# Anderson's bound from overlapping clusters, with boundary terms: H₇⁻ on a square lattice with spacing 1.00 Å

H₇⁻, on the sites (0,0), (1,0), (1,1), (2,0), (3,0), (4,0), (5,0) of a square lattice with spacing 1.00 Å. We keep all 8 electrons, in 7 atom-centred combinations of RHF/cc-pVDZ orbitals. They are 1 = s(H1), 2 = s(H2), 3 = s(H3), 4 = s(H4), 5 = s(H5), 6 = s(H6), 7 = s(H7). Only the Coulomb integrals (pp|qq) are kept, and the mean field of the others is included in h. Off-diagonal elements of h that are smaller than 30 millihartree are dropped.

H = Σ h_pq E_pq + ½ Σ (pq|rs) (E_pq E_rs − δ_qr E_ps), where E_pq = a†_p↑ a_q↑ + a†_p↓ a_q↓. It is defined by these rounded integrals, in units of 5 millihartree, with h_pq = h_qp and (pq|rs) = (qp|rs) = (rs|pq). Any others are zero.
h11 = −366, h22 = −474, h33 = −420, h44 = −474, h55 = −447, h66 = −409, h77 = −332, h12 = −53, h13 = −9, h14 = 17, h23 = −40, h24 = −61, h25 = 15, h34 = −15, h45 = −62, h46 = 15, h56 = −63, h57 = 15, h67 = −53
(11|11) = 124, (11|22) = 84, (11|33) = 62, (11|44) = 49, (11|55) = 34, (11|66) = 26, (11|77) = 20, (22|22) = 179, (22|33) = 84, (22|44) = 94, (22|55) = 52, (22|66) = 35, (22|77) = 26, (33|33) = 129, (33|44) = 68, (33|55) = 46, (33|66) = 33, (33|77) = 25, (44|44) = 170, (44|55) = 94, (44|66) = 52, (44|77) = 34, (55|55) = 166, (55|66) = 92, (55|77) = 49, (66|66) = 168, (66|77) = 86, (77|77) = 138

Proved bounds are rounded outwards, and the gaps between them come from the printed numbers. Means, estimates and other approximate numbers below are rounded one at a time, so a list of them can miss its exact total in the last digit, and one that shows as zero may just be small. The bounds and gains that are used to compare choices come from unrounded coefficients, so a proof with rounded ones can differ from them. Choices that are combined are tuned again together, so their gains do not simply add.

The aim is to bound the lowest energy E of 8 electrons from below. If H is a sum of terms H_c on small clusters, and each has the lowest level e_c, then every H_c − e_c is a sum of squares, and E ≥ Σ e_c. Let z1 = E_11 − 1 be the excess of electrons in orbital 1, S1 its spin, T12 = E_12 + E_21 a hop and P12 = (E_12² + E_21²)/2 a pair hop, and so on.

## A trial state

For an upper bound use a Gutzwiller state ψ. Start from the determinant with these molecular orbitals, given as unnormalized combinations of orbitals 1 to 7:
two electrons in each of (−1, 8, −6, 37, 50, 22, −4), (0, −3, 5, −11, 0, 30, 50), (−1, 22, 50, 16, −6, −6, 3) and (50, 22, −9, −2, −3, 2, 0)
Expand it in occupations of the original orbitals, and multiply each term by g_p for every doubly occupied p, with g = (0.7, 0.9, 0.5, 0.8, 0.8, 0.9, 0.65).
Summing exactly over its determinants gives ⟨z⟩ ≈ (0.52, −0.09, 0.30, −0.08, 0.16, −0.06, 0.26) and E ≤ −2086.09.

## Making H short-ranged

Choose a few clusters so that every hop and exchange integral lies in one, preferring those whose couplings are strong and share an orbital: A = {1, 2, 3, 4}, B = {2, 4, 5, 6} and C = {4, 5, 6, 7}. We allow at most three clusters of four orbitals, and stop sooner if an extra one would add little in that respect.
In terms of the z, H has the constant −1777, the linear terms −29 z1 − 9.5 z2 − 37.5 z3 + 2 z4 + 3 z5 − z6 − 23 z7, and the repulsion ½ Σ J_pq z_p z_q, with J_pq = (pp|qq). The repulsion reaches beyond the clusters, so split it into a part that fits inside them and a long-ranged part W(z) that is a sum of squares when the charges add up to zero. The more is kept inside, the less is lost with W. Tuned numerically for clusters that share each term equally, and rounded, the part inside is
52.5 z1² + 19.6 z2² + 36.6 z3² + 14.5 z4² + 49 z5² + 34.2 z6² + 11.7 z7² + 15.1 z1 z2 + 25.6 z1 z3 − 30.6 z1 z4 − 8.4 z2 z3 − 32.2 z2 z4 − 12.4 z2 z5 − 3.9 z2 z6 − 28.2 z3 z4 − 4.1 z4 z5 − 41 z4 z6 − 54.1 z4 z7 + 15.6 z5 z6 − 27.9 z5 z7 − 19.9 z6 z7
Exact elimination shows that the rest, W, is nonnegative for charges that add up to zero. So W(z − m) ≥ 0 for m = (0.5, −0.1, 0.3, −0.1, 0.2, −0.1, 0.3), which is near ⟨z⟩ and has the same sum as z. Dropping that square leaves W(z) − W(z − m), which has at most a constant and terms that are linear in z. Since Σ z = 1, we can also take a tuned chemical potential μ = 40.7 from every linear term and put it in the constant, which matters because the number of electrons in a cluster is not fixed. Then
H ≥ −1746.919 − 53.93 z1 + 2.16 z2 − 48.72 z3 + 39.99 z4 + 5.88 z5 + 5.1 z6 − 18.44 z7 + 52.5 z1² + 19.6 z2² + 36.6 z3² + 14.5 z4² + 49 z5² + 34.2 z6² + 11.7 z7² + 15.1 z1 z2 + 25.6 z1 z3 − 30.6 z1 z4 − 8.4 z2 z3 − 32.2 z2 z4 − 12.4 z2 z5 − 3.9 z2 z6 − 28.2 z3 z4 − 4.1 z4 z5 − 41 z4 z6 − 54.1 z4 z7 + 15.6 z5 z6 − 27.9 z5 z7 − 19.9 z6 z7 − 53 T12 − 9 T13 + 17 T14 − 40 T23 − 61 T24 + 15 T25 − 15 T34 − 62 T45 + 15 T46 − 63 T56 + 15 T57 − 53 T67

## Equal shares

Divide each term about equally among the clusters that contain it:
HA = −53.93 z1 + 1.1 z2 − 48.72 z3 + 13.3 z4 + 52.5 z1² + 9.8 z2² + 36.6 z3² + 4.8 z4² + 15.1 z1 z2 − 53 T12 + 25.6 z1 z3 − 9 T13 − 30.6 z1 z4 + 17 T14 − 8.4 z2 z3 − 40 T23 − 16.1 z2 z4 − 30.5 T24 − 28.2 z3 z4 − 15 T34
HB = 1.06 z2 + 13.3 z4 + 2.9 z5 + 2.5 z6 + 9.8 z2² + 4.8 z4² + 24.5 z5² + 17.1 z6² − 16.1 z2 z4 − 30.5 T24 − 12.4 z2 z5 + 15 T25 − 3.9 z2 z6 − 2 z4 z5 − 31 T45 − 20.5 z4 z6 + 7.5 T46 + 7.8 z5 z6 − 31.5 T56
HC = 13.39 z4 + 2.98 z5 + 2.6 z6 − 18.44 z7 + 4.9 z4² + 24.5 z5² + 17.1 z6² + 11.7 z7² − 2.1 z4 z5 − 31 T45 − 20.5 z4 z6 + 7.5 T46 − 54.1 z4 z7 + 7.8 z5 z6 − 31.5 T56 − 27.9 z5 z7 + 15 T57 − 19.9 z6 z7 − 53 T67

| cluster | lowest level, rounded down, with its three best numbers of electrons |
| --- | --- |
| A | −149.1 with 4 (singlet); −149.63 with 5 (doublet); −149.69 with 6 (singlet) |
| B | −93.95 with 3 (doublet); −111.38 with 4 (singlet); −100.08 with 5 (doublet) |
| C | −146.7 with 4 (singlet); −137.7 with 5 (doublet); −146.67 with 6 (singlet) |

So E ≥ −1746.919 − 149.69 − 111.38 − 146.7 = −2154.689.

## Where the clusters disagree

The bound can be low because we dropped a square, or because the separate ground states of the clusters fail to fit together into one state of all the electrons. To fit, they must at least agree about the orbitals that they share. We compare seven types of operator on those orbitals: charges, squared charges, products of charges, hops, spin couplings, pair hops and hops times charges, by which we mean (z_p + z_q) T_pq. Here are the means in those ground states, for up to three operators of each type, on which they differ most.

| operator | in each cluster | in ψ |
| --- | --- | --- |
| z2 | −0.09 in A, 0.11 in B | −0.09 |
| z4 | 0.80 in A, −0.04 in B, −0.24 in C | −0.08 |
| z6 | −0.16 in B, −0.05 in C | −0.06 |
| z2² | 0.47 in A, 0.41 in B | 0.44 |
| z4² | 0.81 in A, 0.42 in B, 0.42 in C | 0.43 |
| z2 z4 | −0.19 in A, −0.33 in B | −0.07 |
| T24 | 0.93 in A, 1.74 in B | 0.79 |
| S2·S4 | −0.08 in A, −0.37 in B | −0.06 |
| P24 | 0.08 in A, 0.31 in B | 0.06 |
| (z2 + z4) T24 | 0.39 in A, 0.07 in B | −0.09 |
| z4 z5 | −0.13 in B, −0.36 in C | −0.23 |
| T45 | 0.87 in B, 1.78 in C | 1.45 |
| S4·S5 | −0.09 in B, −0.38 in C | −0.25 |
| P45 | 0.08 in B, 0.31 in C | 0.21 |
| (z4 + z5) T45 | 0.00 in B, −0.09 in C | 0.07 |
| z5 z6 | −0.33 in B, −0.07 in C | −0.12 |
| T56 | 1.73 in B, 0.70 in C | 1.02 |
| S5·S6 | −0.37 in B, −0.05 in C | −0.11 |
| P56 | 0.30 in B, 0.05 in C | 0.11 |
| (z5 + z6) T56 | −0.07 in B, 0.03 in C | 0.07 |

Adding x times an operator to one cluster and taking it from another leaves the sum unchanged. To first order it raises the bound by x times the difference of the means, so it should be added where its mean is larger. But that holds only until another level of a cluster becomes its lowest, which can be almost at once, as tuning μ tends to leave two levels nearly tied. So the means are only a guide. Even operators that aren't in H can be moved.

Here is the bound when some types of operator may be moved in the best way, with μ and the split of the repulsion tuned again each time (computed, not proved). With exactly equal shares it is about −2154.50, and all the types together would give about −2111.60. To find which of them matter, add them one at a time, best first. Stop at four, or once all the rest would gain less than 1 millihartree or 8% of the remaining gap to the upper bound. Besides rounding, two things can make a proof fall short of these bounds: its tuning favours small coefficients, and leaves W a safety margin.

Alone: charges, −2147.64; squared charges, −2154.02; products of charges, −2144.33; hops, −2135.40; spin couplings, −2136.83; pair hops, −2143.61; hops times charges, −2153.12. Take the hops.

Adding next: charges, −2127.61; squared charges, −2127.59; products of charges, −2134.13; spin couplings, −2133.25; pair hops, −2135.13; hops times charges, −2132.02. Take the squared charges.

Adding next: charges, −2115.01; products of charges, −2124.18; spin couplings, −2127.45; pair hops, −2127.09; hops times charges, −2124.19. Take the charges.

Adding next: products of charges, −2112.79; spin couplings, −2114.97; pair hops, −2115.00; hops times charges, −2114.43. Take the products of charges.

## A second bound

Tuned again for that choice, and rounded, the part inside is
44.1 z1² + 63.2 z2² + 37.8 z3² + 8.2 z4² + 63.6 z5² + 75.7 z6² + 66.8 z7² + 41.7 z1 z2 + 20.6 z1 z3 − 43.1 z1 z4 + 31.3 z2 z3 − 8.9 z2 z4 + 6.7 z2 z5 + 1.5 z2 z6 − 35.4 z3 z4 − 2.1 z4 z5 − 31.6 z4 z6 − 41.8 z4 z7 + 66.4 z5 z6 + 31.4 z5 z7 + 75.9 z6 z7
Exact elimination shows that the new W is also nonnegative for charges that add up to zero. With the same m, and μ = 38.9,
H ≥ −1747.552 − 40.82 z1 − 13.48 z2 − 41.89 z3 + 48.12 z4 − 8.76 z5 − 22.22 z6 − 50.75 z7 + 44.1 z1² + 63.2 z2² + 37.8 z3² + 8.2 z4² + 63.6 z5² + 75.7 z6² + 66.8 z7² + 41.7 z1 z2 + 20.6 z1 z3 − 43.1 z1 z4 + 31.3 z2 z3 − 8.9 z2 z4 + 6.7 z2 z5 + 1.5 z2 z6 − 35.4 z3 z4 − 2.1 z4 z5 − 31.6 z4 z6 − 41.8 z4 z7 + 66.4 z5 z6 + 31.4 z5 z7 + 75.9 z6 z7 − 53 T12 − 9 T13 + 17 T14 − 40 T23 − 61 T24 + 15 T25 − 15 T34 − 62 T45 + 15 T46 − 63 T56 + 15 T57 − 53 T67

Letting the hops, squared charges, charges and products of charges move, and rounding, gives
HA = −40.82 z1 − 21.3 z2 − 41.89 z3 + 34.1 z4 + 44.1 z1² + 62.3 z2² + 37.8 z3² + 1.3 z4² + 41.7 z1 z2 − 53 T12 + 20.6 z1 z3 − 9 T13 − 43.1 z1 z4 + 17 T14 + 31.3 z2 z3 − 40 T23 − 8.4 z2 z4 − 49.3 T24 − 35.4 z3 z4 − 15 T34
HB = 7.82 z2 + 13.2 z4 + 1.4 z5 − 4.6 z6 + 0.9 z2² + 5.7 z4² + 21.4 z5² + 2.3 z6² − 0.5 z2 z4 − 11.7 T24 + 6.7 z2 z5 + 15 T25 + 1.5 z2 z6 + 5.8 z4 z5 − 22.7 T45 − 3.7 z4 z6 − 1.3 T46 + 9.1 z5 z6 − 9 T56
HC = 0.82 z4 − 10.16 z5 − 17.62 z6 − 50.75 z7 + 1.2 z4² + 42.2 z5² + 73.4 z6² + 66.8 z7² − 7.9 z4 z5 − 39.3 T45 − 27.9 z4 z6 + 16.3 T46 − 41.8 z4 z7 + 57.3 z5 z6 − 54 T56 + 31.4 z5 z7 + 15 T57 + 75.9 z6 z7 − 53 T67

| cluster | lowest level, rounded down, with its three best numbers of electrons |
| --- | --- |
| A | −148.57 with 3 (doublet); −148.57 with 4 (singlet); −148.56 with 5 (doublet) |
| B | −52.28 with 3 (doublet); −52.27 with 4 (singlet); −52.22 with 5 (doublet) |
| C | −164.54 with 4 (singlet); −164.59 with 5 (doublet); −164.65 with 6 (singlet) |

So E ≥ −1747.552 − 148.57 − 52.28 − 164.65 = −2113.052.

The lower bound is at most 26.97 below the upper bound. Evaluating each nonnegative part in ψ shows where that slack lies.

| part | slack |
| --- | --- |
| the dropped square W(z − m) | 1.52 |
| cluster A, above its lowest level | 9.70 |
| cluster B, above its lowest level | 9.29 |
| cluster C, above its lowest level | 6.45 |
| rounding of the total and of the rows above | 0.01 |

## Result

So, rounding outwards, −2113.06 ≤ E ≤ −2086.09 is proved for this Hamiltonian. The window is 26.97 wide (about 135 millihartree). Diagonalizing in floating point gives E ≈ −2090.14, which isn't part of the proof.

# The same method for H₇⁻ on a square lattice with spacing 1.25 Å

H₇⁻, on the sites (0,0), (1,0), (1,1), (2,0), (3,0), (4,0), (5,0) of a square lattice with spacing 1.25 Å. We keep all 8 electrons, in 7 atom-centred combinations of RHF/cc-pVDZ orbitals. They are 1 = s(H1), 2 = s(H2), 3 = s(H3), 4 = s(H4), 5 = s(H5), 6 = s(H6), 7 = s(H7). Only the Coulomb integrals (pp|qq) are kept, and the mean field of the others is included in h. Off-diagonal elements of h that are smaller than 30 millihartree are dropped.

H = Σ h_pq E_pq + ½ Σ (pq|rs) (E_pq E_rs − δ_qr E_ps), where E_pq = a†_p↑ a_q↑ + a†_p↓ a_q↓. It is defined by these rounded integrals, in units of 5 millihartree, with h_pq = h_qp and (pq|rs) = (qp|rs) = (rs|pq). Any others are zero.
h11 = −331, h22 = −419, h33 = −370, h44 = −420, h55 = −399, h66 = −366, h77 = −299, h12 = −35, h14 = 11, h23 = −29, h24 = −39, h25 = 9, h34 = −10, h45 = −38, h46 = 9, h56 = −40, h57 = 10, h67 = −36
(11|11) = 121, (11|22) = 74, (11|33) = 54, (11|44) = 41, (11|55) = 28, (11|66) = 21, (11|77) = 17, (22|22) = 160, (22|33) = 73, (22|44) = 78, (22|55) = 42, (22|66) = 28, (22|77) = 21, (33|33) = 130, (33|44) = 57, (33|55) = 38, (33|66) = 27, (33|77) = 21, (44|44) = 151, (44|55) = 78, (44|66) = 42, (44|77) = 28, (55|55) = 147, (55|66) = 77, (55|77) = 41, (66|66) = 151, (66|77) = 75, (77|77) = 131

The aim is to bound the lowest energy E of 8 electrons from below.

## A trial state

For an upper bound use a Gutzwiller state ψ. Start from the determinant with these molecular orbitals, given as unnormalized combinations of orbitals 1 to 7:
two electrons in each of (−1, 4, −10, 34, 50, 21, −5), (0, −1, 6, −9, 0, 29, 50), (2, 25, 50, 20, −3, −6, 2) and (50, 22, −11, −2, −2, 1, 0)
Expand it in occupations of the original orbitals, and multiply each term by g_p for every doubly occupied p, with g = (0.6, 0.8, 0.4, 0.7, 0.75, 0.85, 0.5).
Summing exactly over its determinants gives ⟨z⟩ ≈ (0.47, −0.03, 0.22, −0.07, 0.21, 0.00, 0.19) and E ≤ −1822.50.

## Making H short-ranged

Choose a few clusters so that every hop and exchange integral lies in one, preferring those whose couplings are strong and share an orbital: A = {1, 2, 3, 4}, B = {1, 2, 4, 5} and C = {4, 5, 6, 7}. We allow at most three clusters of four orbitals, and stop sooner if an extra one would add little in that respect.
In terms of the z, H has the constant −1643, the linear terms −35.5 z1 − 23 z2 − 35 z3 − 20.5 z4 − 21.5 z5 − 20.5 z6 − 30.5 z7, and the repulsion ½ Σ J_pq z_p z_q, with J_pq = (pp|qq). The repulsion reaches beyond the clusters, so split it into a part that fits inside them and a long-ranged part W(z) that is a sum of squares when the charges add up to zero. Tuned numerically for clusters that share each term equally, and rounded, the part inside is
53.4 z1² + 66.3 z2² + 52.5 z3² + 26.1 z4² + 47.8 z5² + 60.9 z6² + 55.3 z7² + 54.9 z1 z2 + 35.3 z1 z3 − 14.8 z1 z4 − 4.2 z1 z5 + 47.1 z2 z3 + 15.3 z2 z4 + 3.1 z2 z5 − 4.8 z3 z4 + 3 z4 z5 − 21.9 z4 z6 − 30.2 z4 z7 + 36.8 z5 z6 + 6.3 z5 z7 + 51.6 z6 z7
Exact elimination shows that the rest, W, is nonnegative for charges that add up to zero. So W(z − m) ≥ 0 for m = (0.5, 0, 0.2, −0.1, 0.2, 0, 0.2), which is near ⟨z⟩ and has the same sum as z. Dropping that square leaves W(z) − W(z − m), which has at most a constant and terms that are linear in z. Since Σ z = 1, we can also take a tuned chemical potential μ = 25.6 from every linear term and put it in the constant, which matters because the number of electrons in a cluster is not fixed. Then
H ≥ −1625.453 − 46 z1 − 28.16 z2 − 40.63 z3 + 10.92 z4 − 13.68 z5 − 23.87 z6 − 38.2 z7 + 53.4 z1² + 66.3 z2² + 52.5 z3² + 26.1 z4² + 47.8 z5² + 60.9 z6² + 55.3 z7² + 54.9 z1 z2 + 35.3 z1 z3 − 14.8 z1 z4 − 4.2 z1 z5 + 47.1 z2 z3 + 15.3 z2 z4 + 3.1 z2 z5 − 4.8 z3 z4 + 3 z4 z5 − 21.9 z4 z6 − 30.2 z4 z7 + 36.8 z5 z6 + 6.3 z5 z7 + 51.6 z6 z7 − 35 T12 + 11 T14 − 29 T23 − 39 T24 + 9 T25 − 10 T34 − 38 T45 + 9 T46 − 40 T56 + 10 T57 − 36 T67

## Equal shares

Divide each term about equally among the clusters that contain it:
HA = −23 z1 − 14.1 z2 − 40.63 z3 + 3.6 z4 + 26.7 z1² + 33.1 z2² + 52.5 z3² + 8.7 z4² + 27.4 z1 z2 − 17.5 T12 + 35.3 z1 z3 − 7.4 z1 z4 + 5.5 T14 + 47.1 z2 z3 − 29 T23 + 7.7 z2 z4 − 19.5 T24 − 4.8 z3 z4 − 10 T34
HB = −23 z1 − 14.06 z2 + 3.6 z4 − 6.8 z5 + 26.7 z1² + 33.2 z2² + 8.7 z4² + 23.9 z5² + 27.5 z1 z2 − 17.5 T12 − 7.4 z1 z4 + 5.5 T14 − 4.2 z1 z5 + 7.6 z2 z4 − 19.5 T24 + 3.1 z2 z5 + 9 T25 + 1.5 z4 z5 − 19 T45
HC = 3.72 z4 − 6.88 z5 − 23.87 z6 − 38.2 z7 + 8.7 z4² + 23.9 z5² + 60.9 z6² + 55.3 z7² + 1.5 z4 z5 − 19 T45 − 21.9 z4 z6 + 9 T46 − 30.2 z4 z7 + 36.8 z5 z6 − 40 T56 + 6.3 z5 z7 + 10 T57 + 51.6 z6 z7 − 36 T67

| cluster | lowest level, rounded down, with its three best numbers of electrons |
| --- | --- |
| A | −54.49 with 3 (doublet); −64.19 with 4 (singlet); −64.2 with 5 (doublet) |
| B | −55.72 with 4 (singlet); −55.55 with 5 (doublet); −43.72 with 6 (singlet) |
| C | −97.96 with 4 (singlet); −97.9 with 5 (doublet); −97 with 6 (singlet) |

So E ≥ −1625.453 − 64.2 − 55.72 − 97.96 = −1843.333.

## Where the clusters disagree

The bound can be low because we dropped a square, or because the separate ground states of the clusters fail to fit together into one state of all the electrons. Here are the means in those ground states, for up to three operators of each type, on which they differ most.

| operator | in each cluster | in ψ |
| --- | --- | --- |
| z1 | 0.64 in A, 0.06 in B | 0.47 |
| z2 | −0.13 in A, −0.01 in B | −0.03 |
| z4 | 0.27 in A, −0.06 in B, −0.27 in C | −0.07 |
| z1² | 0.67 in A, 0.29 in B | 0.53 |
| z2² | 0.45 in A, 0.34 in B | 0.40 |
| z5² | 0.28 in B, 0.44 in C | 0.43 |
| z1 z2 | −0.22 in A, −0.25 in B | −0.22 |
| T12 | 1.10 in A, 1.66 in B | 1.40 |
| S1·S2 | −0.13 in A, −0.44 in B | −0.24 |
| P12 | 0.10 in A, 0.24 in B | 0.15 |
| (z1 + z2) T12 | 0.33 in A, 0.05 in B | 0.38 |
| z1 z4 | 0.08 in A, −0.01 in B | −0.05 |
| T14 | −0.82 in A, −0.07 in B | −0.34 |
| S1·S4 | −0.08 in A, 0.06 in B | 0.00 |
| P14 | 0.04 in A, −0.02 in B | 0.00 |
| (z1 + z4) T14 | −0.54 in A, 0.12 in B | −0.08 |
| z2 z4 | −0.14 in A, −0.09 in B | −0.07 |
| (z2 + z4) T24 | 0.13 in A, −0.07 in B | −0.06 |
| T45 | 1.66 in B, 1.40 in C | 1.41 |
| S4·S5 | −0.44 in B, −0.30 in C | −0.26 |
| P45 | 0.25 in B, 0.16 in C | 0.18 |

Here is the bound when some types of operator may be moved in the best way, with μ and the split of the repulsion tuned again each time (computed, not proved). With exactly equal shares it is about −1843.16, and all the types together would give about −1832.40.

Alone: charges, −1841.69; squared charges, −1841.56; products of charges, −1842.93; hops, −1840.21; spin couplings, −1841.59; pair hops, −1842.27; hops times charges, −1842.06. Take the hops.

Adding next: charges, −1837.91; squared charges, −1838.61; products of charges, −1838.30; spin couplings, −1840.15; pair hops, −1839.93; hops times charges, −1838.81. Take the charges.

Adding next: squared charges, −1833.49; products of charges, −1837.24; spin couplings, −1837.00; pair hops, −1837.78; hops times charges, −1837.51. Take the squared charges.

Adding next: products of charges, −1833.22; spin couplings, −1833.23; pair hops, −1833.34; hops times charges, −1833.15. Take the hops times charges.

## A second bound

Tuned again for that choice, and rounded, the part inside is
48.2 z1² + 61.9 z2² + 47.8 z3² + 17 z4² + 52.6 z5² + 65.5 z6² + 60.7 z7² + 45.2 z1 z2 + 25.3 z1 z3 − 28.7 z1 z4 − 4.2 z1 z5 + 38 z2 z3 + 1.6 z2 z4 + 3.1 z2 z5 − 18.5 z3 z4 − 1.3 z4 z5 − 26.4 z4 z6 − 34 z4 z7 + 46.2 z5 z6 + 16.5 z5 z7 + 61.7 z6 z7
Exact elimination shows that the new W is also nonnegative for charges that add up to zero. With the same m, and μ = 24.8,
H ≥ −1626.885 − 39.39 z1 − 22.06 z2 − 34.32 z3 + 21.21 z4 − 17.27 z5 − 27.42 z6 − 41.98 z7 + 48.2 z1² + 61.9 z2² + 47.8 z3² + 17 z4² + 52.6 z5² + 65.5 z6² + 60.7 z7² + 45.2 z1 z2 + 25.3 z1 z3 − 28.7 z1 z4 − 4.2 z1 z5 + 38 z2 z3 + 1.6 z2 z4 + 3.1 z2 z5 − 18.5 z3 z4 − 1.3 z4 z5 − 26.4 z4 z6 − 34 z4 z7 + 46.2 z5 z6 + 16.5 z5 z7 + 61.7 z6 z7 − 35 T12 + 11 T14 − 29 T23 − 39 T24 + 9 T25 − 10 T34 − 38 T45 + 9 T46 − 40 T56 + 10 T57 − 36 T67

Letting the hops, charges, squared charges and hops times charges move, and rounding, gives
HA = −19.7 z1 − 20.2 z2 − 34.32 z3 − 0.1 z4 + 27.7 z1² + 45 z2² + 47.8 z3² + 4 z4² + 22.6 z1 z2 − 26.2 T12 − 1.3(z1 + z2) T12 + 25.3 z1 z3 − 14.3 z1 z4 + 0.1 T14 − 1.8(z1 + z4) T14 + 38 z2 z3 − 29 T23 + 0.8 z2 z4 − 26.9 T24 + 3.5(z2 + z4) T24 − 18.5 z3 z4 − 10 T34
HB = −19.69 z1 − 1.86 z2 + 20 z4 + 2.1 z5 + 20.5 z1² + 16.9 z2² + 10 z4² + 1.6 z5² + 22.6 z1 z2 − 8.8 T12 + 1.3(z1 + z2) T12 − 14.4 z1 z4 + 10.9 T14 + 1.8(z1 + z4) T14 − 4.2 z1 z5 + 0.8 z2 z4 − 12.1 T24 − 3.5(z2 + z4) T24 + 3.1 z2 z5 + 9 T25 − 0.7 z4 z5 − 9.6 T45 + 2.5(z4 + z5) T45
HC = 1.31 z4 − 19.37 z5 − 27.42 z6 − 41.98 z7 + 3 z4² + 51 z5² + 65.5 z6² + 60.7 z7² − 0.6 z4 z5 − 28.4 T45 − 2.5(z4 + z5) T45 − 26.4 z4 z6 + 9 T46 − 34 z4 z7 + 46.2 z5 z6 − 40 T56 + 16.5 z5 z7 + 10 T57 + 61.7 z6 z7 − 36 T67

| cluster | lowest level, rounded down, with its three best numbers of electrons |
| --- | --- |
| A | −69.18 with 4 (singlet); −69.15 with 5 (doublet); −69.17 with 6 (singlet) |
| B | −33.73 with 4 (singlet); −33.7 with 5 (doublet); −33.71 with 6 (singlet) |
| C | −103.59 with 4 (singlet); −103.52 with 5 (doublet); −103.45 with 6 (singlet) |

So E ≥ −1626.885 − 69.18 − 33.73 − 103.59 = −1833.385.

The lower bound is at most 10.89 below the upper bound.

| part | slack |
| --- | --- |
| the dropped square W(z − m) | 0.96 |
| cluster A, above its lowest level | 3.28 |
| cluster B, above its lowest level | 2.13 |
| cluster C, above its lowest level | 4.51 |
| rounding of the total and of the rows above | 0.01 |

## Result

So, rounding outwards, −1833.39 ≤ E ≤ −1822.50 is proved for this Hamiltonian. The window is 10.89 wide (about 54 millihartree). Diagonalizing in floating point gives E ≈ −1826.28, which isn't part of the proof.

# The same method for H₇⁻ on a square lattice with spacing 1.85 Å

H₇⁻, on the sites (0,0), (1,0), (1,1), (2,0), (3,0), (4,0), (5,0) of a square lattice with spacing 1.85 Å. We keep all 8 electrons, in 7 atom-centred combinations of RHF/cc-pVDZ orbitals. They are 1 = s(H1), 2 = s(H2), 3 = s(H3), 4 = s(H4), 5 = s(H5), 6 = s(H6), 7 = s(H7). Only the Coulomb integrals (pp|qq) are kept, and the mean field of the others is included in h. Off-diagonal elements of h that are smaller than 30 millihartree are dropped.

H = Σ h_pq E_pq + ½ Σ (pq|rs) (E_pq E_rs − δ_qr E_ps), where E_pq = a†_p↑ a_q↑ + a†_p↓ a_q↓. It is defined by these rounded integrals, in units of 5 millihartree, with h_pq = h_qp and (pq|rs) = (qp|rs) = (rs|pq). Any others are zero.
h11 = −270, h22 = −332, h33 = −294, h44 = −332, h55 = −317, h66 = −294, h77 = −246, h12 = −16, h23 = −15, h24 = −16, h45 = −16, h56 = −16, h67 = −16
(11|11) = 115, (11|22) = 56, (11|33) = 40, (11|44) = 29, (11|55) = 19, (11|66) = 14, (11|77) = 12, (22|22) = 133, (22|33) = 55, (22|44) = 55, (22|55) = 29, (22|66) = 19, (22|77) = 14, (33|33) = 121, (33|44) = 41, (33|55) = 26, (33|66) = 18, (33|77) = 14, (44|44) = 130, (44|55) = 56, (44|66) = 29, (44|77) = 19, (55|55) = 125, (55|66) = 55, (55|77) = 29, (66|66) = 131, (66|77) = 57, (77|77) = 121

The aim is to bound the lowest energy E of 8 electrons from below.

## A trial state

For an upper bound use a Gutzwiller state ψ. Start from the determinant with these molecular orbitals, given as unnormalized combinations of orbitals 1 to 7:
two electrons in each of (−1, 3, −10, 34, 50, 10, −2), (−1, 0, 4, −6, 0, 24, 50), (3, 20, 50, 15, 1, −1, 0) and (50, 17, −10, 4, −5, −1, 1)
Expand it in occupations of the original orbitals, and multiply each term by g_p for every doubly occupied p, with g = (0.3, 0.65, 0.2, 0.5, 0.4, 0.7, 0.25).
Summing exactly over its determinants gives ⟨z⟩ ≈ (0.41, 0.15, 0.25, 0.00, 0.15, −0.03, 0.07) and E ≤ −1442.72.

## Making H short-ranged

Choose a few clusters so that every hop and exchange integral lies in one, preferring those whose couplings are strong and share an orbital: A = {1, 2, 3, 4}, B = {1, 2, 4, 5} and C = {4, 5, 6, 7}. We allow at most three clusters of four orbitals, and stop sooner if an extra one would add little in that respect.
In terms of the z, H has the constant −1399, the linear terms −42.5 z1 − 37.5 z2 − 39.5 z3 − 38 z4 − 40.5 z5 − 36.5 z6 − 40.5 z7, and the repulsion ½ Σ J_pq z_p z_q, with J_pq = (pp|qq). The repulsion reaches beyond the clusters, so split it into a part that fits inside them and a long-ranged part W(z) that is a sum of squares when the charges add up to zero. Tuned numerically for clusters that share each term equally, and rounded, the part inside is
47.9 z1² + 52.1 z2² + 47.4 z3² + 42.5 z4² + 49.5 z5² + 60.5 z6² + 57.9 z7² + 33.8 z1 z2 + 18.1 z1 z3 − 2.1 z1 z4 − 3 z1 z5 + 27.8 z2 z3 + 18.3 z2 z4 + 2 z2 z5 + 5.5 z3 z4 + 20.6 z4 z5 + 1.6 z4 z6 − 4.2 z4 z7 + 37 z5 z6 + 14.8 z5 z7 + 50.8 z6 z7
Exact elimination shows that the rest, W, is nonnegative for charges that add up to zero. So W(z − m) ≥ 0 for m = (0.4, 0.2, 0.2, 0, 0.1, 0, 0.1), which is near ⟨z⟩ and has the same sum as z. Dropping that square leaves W(z) − W(z − m), which has at most a constant and terms that are linear in z. Since Σ z = 1, we can also take a tuned chemical potential μ = 18.9 from every linear term and put it in the constant, which matters because the number of electrons in a cluster is not fixed. Then
H ≥ −1390.63 − 41.5 z1 − 32.22 z2 − 34.96 z3 − 24.16 z4 − 35.98 z5 − 39.98 z6 − 47.06 z7 + 47.9 z1² + 52.1 z2² + 47.4 z3² + 42.5 z4² + 49.5 z5² + 60.5 z6² + 57.9 z7² + 33.8 z1 z2 + 18.1 z1 z3 − 2.1 z1 z4 − 3 z1 z5 + 27.8 z2 z3 + 18.3 z2 z4 + 2 z2 z5 + 5.5 z3 z4 + 20.6 z4 z5 + 1.6 z4 z6 − 4.2 z4 z7 + 37 z5 z6 + 14.8 z5 z7 + 50.8 z6 z7 − 16 T12 − 15 T23 − 16 T24 − 16 T45 − 16 T56 − 16 T67

## Equal shares

Divide each term about equally among the clusters that contain it:
HA = −20.8 z1 − 16.1 z2 − 34.96 z3 − 8.1 z4 + 23.9 z1² + 26.1 z2² + 47.4 z3² + 14.2 z4² + 16.9 z1 z2 − 8 T12 + 18.1 z1 z3 − 1.1 z1 z4 + 27.8 z2 z3 − 15 T23 + 9.2 z2 z4 − 8 T24 + 5.5 z3 z4
HB = −20.7 z1 − 16.12 z2 − 8.1 z4 − 18 z5 + 24 z1² + 26 z2² + 14.2 z4² + 24.8 z5² + 16.9 z1 z2 − 8 T12 − z1 z4 − 3 z1 z5 + 9.1 z2 z4 − 8 T24 + 2 z2 z5 + 10.3 z4 z5 − 8 T45
HC = −7.96 z4 − 17.98 z5 − 39.98 z6 − 47.06 z7 + 14.1 z4² + 24.7 z5² + 60.5 z6² + 57.9 z7² + 10.3 z4 z5 − 8 T45 + 1.6 z4 z6 − 4.2 z4 z7 + 37 z5 z6 − 16 T56 + 14.8 z5 z7 + 50.8 z6 z7 − 16 T67

| cluster | lowest level, rounded down, with its three best numbers of electrons |
| --- | --- |
| A | −20.37 with 4 (triplet); −20.43 with 5 (doublet); −14.23 with 6 (singlet) |
| B | −16.33 with 4 (singlet); −16.3 with 5 (doublet); −8.76 with 6 (singlet) |
| C | −28.27 with 4 (singlet); −28.25 with 5 (doublet); −16.11 with 6 (singlet) |

So E ≥ −1390.63 − 20.43 − 16.33 − 28.27 = −1455.66.

## Where the clusters disagree

The bound can be low because we dropped a square, or because the separate ground states of the clusters fail to fit together into one state of all the electrons. Here are the means in those ground states, for up to three operators of each type, on which they differ most.

| operator | in each cluster | in ψ |
| --- | --- | --- |
| z1 | 0.60 in A, 0.04 in B | 0.41 |
| z4 | 0.09 in A, −0.11 in B, −0.11 in C | 0.00 |
| z5 | 0.08 in B, −0.01 in C | 0.15 |
| z1² | 0.61 in A, 0.14 in B | 0.43 |
| z2² | 0.37 in A, 0.19 in B | 0.37 |
| z4² | 0.11 in A, 0.23 in B, 0.17 in C | 0.24 |
| T12 | 0.96 in A, 1.30 in B | 1.11 |
| S1·S2 | −0.08 in A, −0.56 in B | −0.18 |
| P12 | 0.04 in A, 0.13 in B | 0.05 |
| (z1 + z2) T12 | 0.52 in A, 0.02 in B | 0.54 |
| T14 | 0.31 in A, −0.02 in B | 0.03 |
| (z1 + z4) T14 | 0.37 in A, 0.11 in B | 0.04 |
| S2·S4 | −0.07 in A, −0.15 in B | −0.10 |
| (z2 + z4) T24 | 0.16 in A, −0.05 in B | 0.10 |
| z4 z5 | −0.17 in B, −0.14 in C | −0.13 |
| T45 | 1.40 in B, 1.20 in C | 1.35 |
| S4·S5 | −0.53 in B, −0.39 in C | −0.46 |
| P45 | 0.15 in B, 0.11 in C | 0.12 |

Here is the bound when some types of operator may be moved in the best way, with μ and the split of the repulsion tuned again each time (computed, not proved). With exactly equal shares it is about −1455.53, and all the types together would give about −1448.90.

Alone: charges, −1455.20; squared charges, −1454.56; products of charges, −1455.20; hops, −1454.31; spin couplings, −1454.81; pair hops, −1455.33; hops times charges, −1455.12. Take the hops.

Adding next: charges, −1453.76; squared charges, −1453.13; products of charges, −1454.06; spin couplings, −1453.31; pair hops, −1454.29; hops times charges, −1453.90. Take the squared charges.

Adding next: charges, −1449.73; products of charges, −1452.77; spin couplings, −1452.79; pair hops, −1452.43; hops times charges, −1451.96. Take the charges.

Adding next: products of charges, −1449.14; spin couplings, −1449.53; pair hops, −1449.57; hops times charges, −1449.66. Take the products of charges.

## A second bound

Tuned again for that choice, and rounded, the part inside is
50.1 z1² + 54.6 z2² + 49.8 z3² + 29.7 z4² + 47.1 z5² + 58.1 z6² + 55.6 z7² + 38.3 z1 z2 + 22.7 z1 z3 − 12.2 z1 z4 − 2.6 z1 z5 + 32.6 z2 z3 + 7.9 z2 z4 + 1.8 z2 z5 − 4.8 z3 z4 + 5.4 z4 z5 − 13.4 z4 z6 − 18.6 z4 z7 + 32.4 z5 z6 + 10.8 z5 z7 + 46.3 z6 z7
Exact elimination shows that the new W is also nonnegative for charges that add up to zero. With the same m, and μ = 17.9,
H ≥ −1390.237 − 44.12 z1 − 34.96 z2 − 37.72 z3 − 12.02 z4 − 34.22 z5 − 38.07 z6 − 45.2 z7 + 50.1 z1² + 54.6 z2² + 49.8 z3² + 29.7 z4² + 47.1 z5² + 58.1 z6² + 55.6 z7² + 38.3 z1 z2 + 22.7 z1 z3 − 12.2 z1 z4 − 2.6 z1 z5 + 32.6 z2 z3 + 7.9 z2 z4 + 1.8 z2 z5 − 4.8 z3 z4 + 5.4 z4 z5 − 13.4 z4 z6 − 18.6 z4 z7 + 32.4 z5 z6 + 10.8 z5 z7 + 46.3 z6 z7 − 16 T12 − 15 T23 − 16 T24 − 16 T45 − 16 T56 − 16 T67

Letting the hops, squared charges, charges and products of charges move, and rounding, gives
HA = −40.9 z1 − 32.5 z2 − 37.72 z3 − 0.2 z4 + 45.5 z1² + 50.3 z2² + 49.8 z3² + 5.1 z4² + 36.7 z1 z2 − 15 T12 + 22.7 z1 z3 − 10 z1 z4 − 1.3 T14 + 32.6 z2 z3 − 15 T23 + 2.4 z2 z4 − 13.6 T24 − 4.8 z3 z4
HB = −3.22 z1 − 2.46 z2 − 3.5 z4 − 2.4 z5 + 4.6 z1² + 4.3 z2² + 10.5 z4² + 3.3 z5² + 1.6 z1 z2 − T12 − 2.2 z1 z4 + 1.3 T14 − 2.6 z1 z5 + 5.5 z2 z4 − 2.4 T24 + 1.8 z2 z5 + 3.6 z4 z5 − 3 T45
HC = −8.32 z4 − 31.82 z5 − 38.07 z6 − 45.2 z7 + 14.1 z4² + 43.8 z5² + 58.1 z6² + 55.6 z7² + 1.8 z4 z5 − 13 T45 − 13.4 z4 z6 − 18.6 z4 z7 + 32.4 z5 z6 − 16 T56 + 10.8 z5 z7 + 46.3 z6 z7 − 16 T67

| cluster | lowest level, rounded down, with its three best numbers of electrons |
| --- | --- |
| A | −25.94 with 4 (triplet); −26.01 with 5 (doublet); −26.06 with 6 (singlet) |
| B | −4.22 with 4 (singlet); −4.18 with 5 (doublet); −4.16 with 6 (singlet) |
| C | −28.82 with 4 (singlet); −28.84 with 5 (doublet); −28.88 with 6 (singlet) |

So E ≥ −1390.237 − 26.06 − 4.22 − 28.88 = −1449.397.

The lower bound is at most 6.68 below the upper bound.

| part | slack |
| --- | --- |
| the dropped square W(z − m) | 0.68 |
| cluster A, above its lowest level | 2.43 |
| cluster B, above its lowest level | 1.20 |
| cluster C, above its lowest level | 2.35 |
| rounding of the total and of the rows above | 0.02 |

## Result

So, rounding outwards, −1449.40 ≤ E ≤ −1442.72 is proved for this Hamiltonian. The window is 6.68 wide (about 33 millihartree). Diagonalizing in floating point gives E ≈ −1445.53, which isn't part of the proof.